Contact wells on a line

(a) A particle on the line has H = −d²/dx² − Σgᵢδ(x − xᵢ) (ħ²/2m = 1), with g = (3/2, −3/2, −1/2) at the points 0, 1, 3. Enclose the lowest energy E₀.
(b) As in (a), with g = (2, −3/2, −1/2).
(c) As in (a), with g = (3, −3/2, −1/2).

Bounds are rounded outwards (lower ones down, upper ones up). Gaps and percentages come from the rounded numbers as printed.

(a) At fixed values v on the wells, the least ∫(ψ′² + κ²ψ²) is κv·Mv. A stretch of length L adds coth κL to M's diagonal at both ends and −1/sinh κL between them, and a half-line adds 1. So E₀ ≥ −κ² exactly when κM − diag g ≥ 0, and as no off-diagonal entry is positive it is enough that κ(Mv)ᵢ ≥ gᵢvᵢ for one positive v. Rational e^κ makes M rational.

κ = ln 3 gives (coth, 1/sinh) = (5/4, 3/4) for L = 1 and (41/40, 9/40) for L = 2. With v = (1, 1, 1),
  (3/2) ln 3 ≥ 3/2, as (Mv)₁ = 9/4 − 3/4 = 3/2
  (13/10) ln 3 ≥ −3/2, as (Mv)₂ = −3/4 + 91/40 − 9/40 = 13/10
  (9/5) ln 3 ≥ −1/2, as (Mv)₃ = −9/40 + 81/40 = 9/5
so E₀ ≥ −ln²3 > −1.207.

κ = ln 2 gives (coth, 1/sinh) = (5/3, 4/3) for L = 1 and (17/15, 8/15) for L = 2. With v = (7, 2, 1),
  16 ln 2 ≥ 21/2, as (Mv)₁ = 56/3 − 8/3 = 16
  −(64/15) ln 2 ≥ −3, as (Mv)₂ = −28/3 + 28/5 − 8/15 = −64/15
  (16/15) ln 2 ≥ −1/2, as (Mv)₃ = −16/15 + 32/15 = 16/15
so E₀ ≥ −ln²2 > −0.481.

κ = ln(9/5) gives (coth, 1/sinh) = (53/28, 45/28) for L = 1 and (3593/2968, 2025/2968) for L = 2. Then v = (3, 1, 0) has Mv = (99/14, −5099/2968, −2025/2968), and κv·Mv = (297/14 − 5099/2968) ln(9/5) < 27/2 − 3/2 = Σgv². So E₀ ≤ −ln²(9/5) < −0.345.

So −0.481 ≤ E₀ ≤ −0.345, a gap of 34% of |E₀|. Numerically (uncertified) E₀ ≈ −0.4031. On the same scale the lower bounds −1.207 and −0.481 miss it by 199% and 19%, and the upper by 14%.

(b) κ = ln 4 gives (coth, 1/sinh) = (17/15, 8/15) for L = 1 and (257/255, 32/255) for L = 2. With v = (1, 1, 1),
  (8/5) ln 4 ≥ 2, as (Mv)₁ = 32/15 − 8/15 = 8/5
  (126/85) ln 4 ≥ −3/2, as (Mv)₂ = −8/15 + 182/85 − 32/255 = 126/85
  (32/17) ln 4 ≥ −1/2, as (Mv)₃ = −32/255 + 512/255 = 32/17
so E₀ ≥ −ln²4 > −1.922.

κ = ln(8/3) gives (coth, 1/sinh) = (73/55, 48/55) for L = 1 and (4177/4015, 1152/4015) for L = 2. With v = (4, 1, 1),
  (464/55) ln(8/3) ≥ 8, as (Mv)₁ = 512/55 − 48/55 = 464/55
  −(5662/4015) ln(8/3) ≥ −3/2, as (Mv)₂ = −192/55 + 9506/4015 − 1152/4015 = −5662/4015
  (128/73) ln(8/3) ≥ −1/2, as (Mv)₃ = −1152/4015 + 8192/4015 = 128/73
so E₀ ≥ −ln²(8/3) > −0.963.

κ = ln(5/2) gives (coth, 1/sinh) = (29/21, 20/21) for L = 1 and (641/609, 200/609) for L = 2. Then v = (4, 1, 0) has Mv = (60/7, −838/609, −200/609), and κv·Mv = (240/7 − 838/609) ln(5/2) < 32 − 3/2 = Σgv². So E₀ ≤ −ln²(5/2) < −0.839.

So −0.963 ≤ E₀ ≤ −0.839, a gap of 14% of |E₀|. Numerically (uncertified) E₀ ≈ −0.8655. On the same scale the lower bounds −1.922 and −0.963 miss it by 122% and 11%, and the upper by 3.1%.

(c) κ = ln 6 gives (coth, 1/sinh) = (37/35, 12/35) for L = 1 and (1297/1295, 72/1295) for L = 2. With v = (1, 1, 1),
  (12/7) ln 6 ≥ 3, as (Mv)₁ = 72/35 − 12/35 = 12/7
  (430/259) ln 6 ≥ −3/2, as (Mv)₂ = −12/35 + 2666/1295 − 72/1295 = 430/259
  (72/37) ln 6 ≥ −1/2, as (Mv)₃ = −72/1295 + 2592/1295 = 72/37
so E₀ ≥ −ln²6 > −3.22.

κ = ln(9/2) gives (coth, 1/sinh) = (85/77, 36/77) for L = 1 and (6577/6545, 648/6545) for L = 2. With v = (5, 1, 1),
  (774/77) ln(9/2) ≥ 15, as (Mv)₁ = 810/77 − 36/77 = 774/77
  −(2146/6545) ln(9/2) ≥ −3/2, as (Mv)₂ = −180/77 + 13802/6545 − 648/6545 = −2146/6545
  (162/85) ln(9/2) ≥ −1/2, as (Mv)₃ = −648/6545 + 13122/6545 = 162/85
so E₀ ≥ −ln²(9/2) > −2.27.

κ = ln 4 gives (coth, 1/sinh) = (17/15, 8/15) for L = 1 and (257/255, 32/255) for L = 2. Then v = (1, 0, 0) has Mv = (32/15, −8/15, 0), and κv·Mv = (32/15) ln 4 < 3 = Σgv². So E₀ ≤ −ln²4 < −1.92.

So −2.27 ≤ E₀ ≤ −1.92, a gap of 16% of |E₀|. Numerically (uncertified) E₀ ≈ −2.171. On the same scale the lower bounds −3.22 and −2.27 miss it by 48% and 4.6%, and the upper by 12%.